Lower bounds from smaller clusters, for an exciton on a neutral double donor with hole mass 1 and electron mass 50 in a plane

Five point charges move in a continuous plane, with H = Σ pᵢ²/2mᵢ + Σᵢ<ⱼ qᵢqⱼ/rᵢⱼ and ħ = 1. Particles 1 to 5 have charges +2, −1, −1, −1, +1 and masses ∞, 50, 50, 50, 1. E is the bottom of the spectrum. No exclusion principle is imposed, as if identical particles were bosons or all had different internal states. Labels such as 12 name groups of particles. Bound E by splitting H.

Bounds are rounded outwards (lower ones down, upper ones up). Gaps, and percentages of them, come from the printed numbers.

If H is split into pieces, E is at least the sum of their ground energies. An attraction −g/r with kinetic energy νk²/2, where the momentum k is conjugate to the separation, has the ground energy −2g²/ν. An isolated pair has ν = 1/mᵢ + 1/mⱼ:
attracting pairs | g | ν | energy alone
12, 13, 14 | 2 | 0.02 | −400
25, 35, 45 | 1 | 1.02 | −1.961

Drop the repulsions (15, 23, 24, 34) and divide each particle's kinetic energy equally among its attractions. Rounded down, the pairs get ν₁₂ = ν₁₃ = ν₁₄ = 0.01; ν₂₅ = ν₃₅ = ν₄₅ = 0.3433, so E ≥ −2[3 × 4/0.01 + 3 × 1/0.3433] ≥ −2417.5. Better, particle 2 gives all to 12; 3 gives all to 13; 4 gives all to 14; 5 gives 1/3 to 25, 1/3 to 35 and 1/3 to 45. Then ν₁₂ = ν₁₃ = ν₁₄ = 0.02; ν₂₅ = ν₃₅ = ν₄₅ = 1/3, and E ≥ −2[3 × 4/0.02 + 3 × 1/(1/3)] = −1218.0. Letting each k mix in the other particles' momenta was found to gain under 2%.

A triple can also keep part of a repulsion. Each takes a positive part of the kinetic form, which fixes its three ν (rounded here, with their shares of the isolated values; the rest of each is spent in triples that lack that pair). Its energy is at least inf (hφ)/φ for its Hamiltonian h and any φ > 0 (Barta). Here log φ is a polynomial of 255 terms in compactified distances, and Bernstein expansions verify the infimum. With optimized shares:
123 (and likewise 124, 134): potential −0.983/r₁₂ − 0.983/r₁₃ + 1/r₂₃, with ν₁₂ = 0.009771 (49%), ν₁₃ = 0.009771 (49%), ν₂₃ = 0.018096 (45%). Its pair 12 alone would have −197.8, and the triple is above −220.90.
125 (and likewise 135, 145): potential −0.034/r₁₂ − 1/r₂₅ + (2/3)/r₁₅, with ν₁₂ = 0.0004345 (2.2%), ν₂₅ = 0.3342917 (33%), ν₁₅ = 0.3333302 (33%). Its pair 25 alone would have −5.98, and the triple is above −8.74.
No attraction goes to 235, 245 or 345. So E ≥ −3 × 220.90 − 3 × 8.74 ≥ −689.0.

From above, 300 correlated Gaussians give E ≤ −648.8, in ball arithmetic. Relative to that energy:
pieces | E ≥ | gap | seconds
pairs, equal shares | −2417.5 | 273% | –
pairs, tuned shares | −1218.0 | 88% | –
triples | −689.0 | 6.2% | 50
Thus −689.0 ≤ E ≤ −648.8, from the row for triples. Triples close 93% of the gap that pairs leave.

The rest is uncertified. The triples' own trial energies add up to −672.8, so up to about 40% of their gap comes from bounding them, and the rest from the splitting. With the repulsions dropped, the best triples would give about −1220. In the Gaussian state the repulsion is 7.94 (15) and 402 (23, 24, 34), or 72% of the pairs' gap of 569.2. Each triple's mean in that state exceeds its bound. The last column is the loss, relative to |E|, of the best splitting without that triple and its copies.
triple | mean | excess, over all copies | loss without it
123 (×3) | −210.67 | 30.69 | 81%
125 (×3) | −5.60 | 9.42 | 1.9%

The relaxations' optimal ⟨1/r⟩, beside the Gaussian state's:
pairs | coupling | triples' optimum | Gaussians
12, 13, 14 | −2 | 280 | 282
15 | +2 | 3.6 | 3.97
23, 24, 34 | +1 | 120 | 134
25, 35, 45 | −1 | 5.0 | 3.97